The lowest level of charges 5 and 3 in a plane at R = 0.072, by local energies

In atomic units and in the 2D continuum, one electron has h = −∇²/2 − 5/r₁ − 3/r₂, with the two centres fixed 0.072 apart. Bound its lowest energy E.

Final and intermediate bounds are rounded outwards (lower ones down, upper ones up), with their coefficients and those of P rounded in the safe direction. Gaps come from the printed bounds.

1. The united atom. Giving the centres 5/8 and 3/8 of the kinetic energy makes h an average of two atoms of charge 8, whose lowest level here has n = 1/2: E ≥ −8²/(1/2) = −128.

2. Separation. Put ξ = (r₁ + r₂)/0.072, η = (r₂ − r₁)/0.072, x = (1 − η)/2 and ψ = (ξ + c)^σ·e^(βη − pξ)P(x), with σ = 0.576/(2p) − 1/2. Then hψ/ψ + 2p²/0.072² = (GP/P − f)/(2r₁r₂), where y = 1/(ξ + c),
f = σ[2pc + σ − 2(p(c² − 1) + c(σ − 1/2))y + (σ − 1)(c² − 1)y²] and GP = x(1 − x)(4(p² − β²)P + 4βP′ − P″) + (1 − 2x)((β − 0.144)P − (1/2)P′).
By Barta's inequality, P > 0 and GP ≥ P·max f prove that h is at least −2p²/R², with R the distance between the centres. P comes from the power series, and a polynomial is nonnegative on [0, 1] if its coefficients' running sums are.
At p = 0.512, σ = 0.576/1.024 − 1/2 = 0.0625, and c = 1.3 gives f ≤ 0.0872 + 0.0270y − 0.0404y² ≤ 0.0918 for 0 < y ≤ 1/2.3.
With β = 0.2, P = 1 − 0.08x + 0.21x² has GP − 0.0918P = 0.0042 + 0.00544x + 0.28177992x² − 0.10183296x³ − 0.18660096x⁴, with running sums 0.0042, 0.00964, 0.29141992, 0.18958696, 0.002986.
So E ≥ −2·0.512²/0.072² = −8192/81 ≥ −101.136.
At p = 0.503, σ = 0.576/1.006 − 1/2 ≈ 0.072565, and c = 1.3 gives f ≤ 0.1002 + 0.0303y − 0.0464y² ≤ 0.1052 for 0 < y ≤ 1/2.3.
With β = 0.2, P = 1 − 0.0984x + 0.1892x² + 0.0272x³ has GP − 0.1052P = 0.00015728x + 0.0000758176x² + 0.2298769136x³ − 0.206356232x⁴ − 0.0231753792x⁵, with running sums 0, 0.00015728, 0.0002330976, 0.2301100112, 0.0237537792, 0.0005784.
So E ≥ −2·0.503²/0.072² ≥ −97.612.
At p = 0.499, σ = 0.576/0.998 − 1/2 ≈ 0.077154, and c = 1.28 gives f ≤ 0.10452 + 0.03437y − 0.04545y² ≤ 0.11102 for 0 < y ≤ 1/2.28.
With β = 0.1, P = 1 − 0.31004x + 0.21933x² − 0.01825x³ + 0.0119x⁴ has GP − 0.11102P = 0.0000204008x − 0.00001253676x² − 0.00000400752x³ + 0.00076183168x⁴ + 0.0108307206x⁵ − 0.0113764476x⁶, with running sums 0, 0.0000204008, 0.00000786404, 0.00000385652, 0.0007656882, 0.0115964088, 0.0002199612.
So E ≥ −2·0.499²/0.072² ≥ −96.066.

3. The reverse inequality. If GP ≤ fP everywhere, ψ is a trial state with energy at most −2p²/0.072². With c = 1.28, p = 0.4945 gives f ≥ 0.111110 + 0.036066y − 0.048274y² ≥ 0.11111.
With β = 0.125, P = 1 − 0.2602x + 0.1991x² − 0.0085x³ + 0.0101x⁴ + 0.0001x⁵ has GP − 0.11111P = −0.00001 − 0.000124378x − 0.0003080852x² − 0.0005335397x³ + 0.0005799694x⁴ − 0.0000486604x⁵ − 0.00940241x⁶ − 0.0000915621x⁷, with running sums −0.00001, −0.000134378, −0.0004424632, −0.0009760029, −0.0003960335, −0.0004446939, −0.0098471039, −0.009938666.
So E ≤ −2·0.4945²/0.072² ≤ −94.340.

Result: −96.066 ≤ E ≤ −94.340. Relative to the trial state's total binding, 94.340, the gaps are 35.7% (united atom), 7.2% (P of degree 2), 3.5% (P of degree 3) and 1.8% (P of degree 4). Numerical separation gives −95.974 (uncertified), 0.092 above the lower bound and 1.634 below the upper. At p = 0.499, the best functions of ξ and η would have max f ≈ 0.110830 and min GP/P ≈ 0.111302 (uncertified), where the proof has 0.11102 for both.
With the centres' own energy 15/0.072, the total lies between 112.267 and 113.994, at least 162.267 above the separated limit −50.

Second case. One electron has h = −∇²/2 − 5/r₁ − 3/r₂, with the two centres fixed 0.14 apart.

1. The united atom. As in the last case.

2. Separation. Put ξ = (r₁ + r₂)/0.14, η = (r₂ − r₁)/0.14, x = (1 − η)/2 and ψ = (ξ + c)^σ·e^(βη − pξ)P(x), with σ = 1.12/(2p) − 1/2. Then hψ/ψ + 2p²/0.14² = (GP/P − f)/(2r₁r₂), where y = 1/(ξ + c),
f = σ[2pc + σ − 2(p(c² − 1) + c(σ − 1/2))y + (σ − 1)(c² − 1)y²] and GP = x(1 − x)(4(p² − β²)P + 4βP′ − P″) + (1 − 2x)((β − 0.28)P − (1/2)P′).
At p = 0.91, σ = 1.12/1.82 − 1/2 ≈ 0.11538, and c = 1 gives f ≤ 0.224 + 0.089y ≤ 0.269 for 0 < y ≤ 1/2.
With β = 0.3, P = 1 − 0.5x + 0.6x² has GP − 0.269P = 0.001 + 0.1369x − 0.118x² + 1.78364x³ − 1.77144x⁴, with running sums 0.001, 0.1379, 0.0199, 1.80354, 0.0321.
So E ≥ −2·0.91²/0.14² = −84.5.
At p = 0.878, σ = 1.12/1.756 − 1/2 ≈ 0.13781, and c = 1.16 gives f ≤ 0.2998 + 0.0322y − 0.0410y² ≤ 0.3062 for 0 < y ≤ 1/2.16.
With β = 0.3, P = 1 − 0.573x + 0.529x² − 0.046x³ + 0.082x⁴ has GP − 0.3062P = 0.0003 − 0.0000714x + 0.005598072x² − 0.003858128x³ + 0.2835384x⁴ − 0.048267392x⁵ − 0.223329952x⁶, with running sums 0.0003, 0.0002286, 0.005826672, 0.001968544, 0.285506944, 0.237239552, 0.0139096.
So E ≥ −2·0.878²/0.14² ≥ −78.662.
At p = 0.875, σ = 1.12/1.75 − 1/2 = 0.14, and c = 1.16 gives f ≤ 0.3038 + 0.0323y − 0.0416y² ≤ 0.3101 for 0 < y ≤ 1/2.16.
With β = 0.3, P = 1 − 0.5802x + 0.5181x² − 0.0514x³ + 0.0765x⁴ + 0.0096x⁵ has GP − 0.3101P = 0.00007602x − 0.00000331x² + 0.00026289x³ + 0.0010296x⁴ + 0.27020479x⁵ − 0.23878125x⁶ − 0.025944x⁷, with running sums 0, 0.00007602, 0.00007271, 0.0003356, 0.0013652, 0.27156999, 0.03278874, 0.00684474.
So E ≥ −2·0.875²/0.14² = −78.125.
At p = 0.8728, σ = 1.12/1.7456 − 1/2 ≈ 0.14161, and c = 1.16 gives f ≤ 0.30681 + 0.03232y − 0.04201y² ≤ 0.31303 for 0 < y ≤ 1/2.16.
With β = 0.2, P = 1 − 0.7861x + 0.647x² − 0.1713x³ + 0.0943x⁴ − 0.0092x⁵ + 0.0066x⁶ has GP − 0.31303P = 0.00002 + 0.000100243x + 0.000079701104x² + 0.000156793816x³ + 0.001679498712x⁴ − 0.000837221984x⁵ + 0.00319714824x⁶ + 0.014992485888x⁷ − 0.019054987776x⁸, with running sums 0.00002, 0.000120243, 0.000199944104, 0.00035673792, 0.002036236632, 0.001199014648, 0.004396162888, 0.019388648776, 0.000333661.
So E ≥ −2·0.8728²/0.14² ≥ −77.733.

3. The reverse inequality. If GP ≤ fP everywhere, ψ is a trial state with energy at most −2p²/0.14². With c = 1.16, p = 0.8686 gives f ≥ 0.312566 + 0.032399y − 0.042776y² ≥ 0.31256.
With β = 0.2, P = 1 − 0.78512x + 0.63762x² − 0.1705x³ + 0.09079x⁴ − 0.00978x⁵ + 0.00579x⁶ − 0.00035x⁷ has GP − 0.31256P = −0.0000054528x − 0.0000352052608x² − 0.0000041202784x³ + 0.0000005512192x⁴ − 0.0001211204464x⁵ + 0.0000239112112x⁶ − 0.0013412640112x⁷ − 0.0156432839776x⁸ + 0.001000252344x⁹, with running sums 0, −0.0000054528, −0.0000406580608, −0.0000447783392, −0.00004422712, −0.0001653475664, −0.0001414363552, −0.0014827003664, −0.017125984344, −0.016125732.
So E ≤ −2·0.8686²/0.14² ≤ −76.986.

Result: −77.733 ≤ E ≤ −76.986. Relative to the trial state's total binding, 76.986, the gaps are 66.3% (united atom), 9.8% (P of degree 2), 2.2% (P of degree 4), 1.5% (P of degree 5) and 0.97% (P of degree 6). Numerical separation gives −77.683 (uncertified). At p = 0.8728, the best functions of ξ and η would have max f ≈ 0.312864 and min GP/P ≈ 0.313446 (uncertified), where the proof has 0.31303 for both.
With the centres' own energy 15/0.14, the total lies between 29.409 and 30.157, at least 79.409 above the separated limit −50.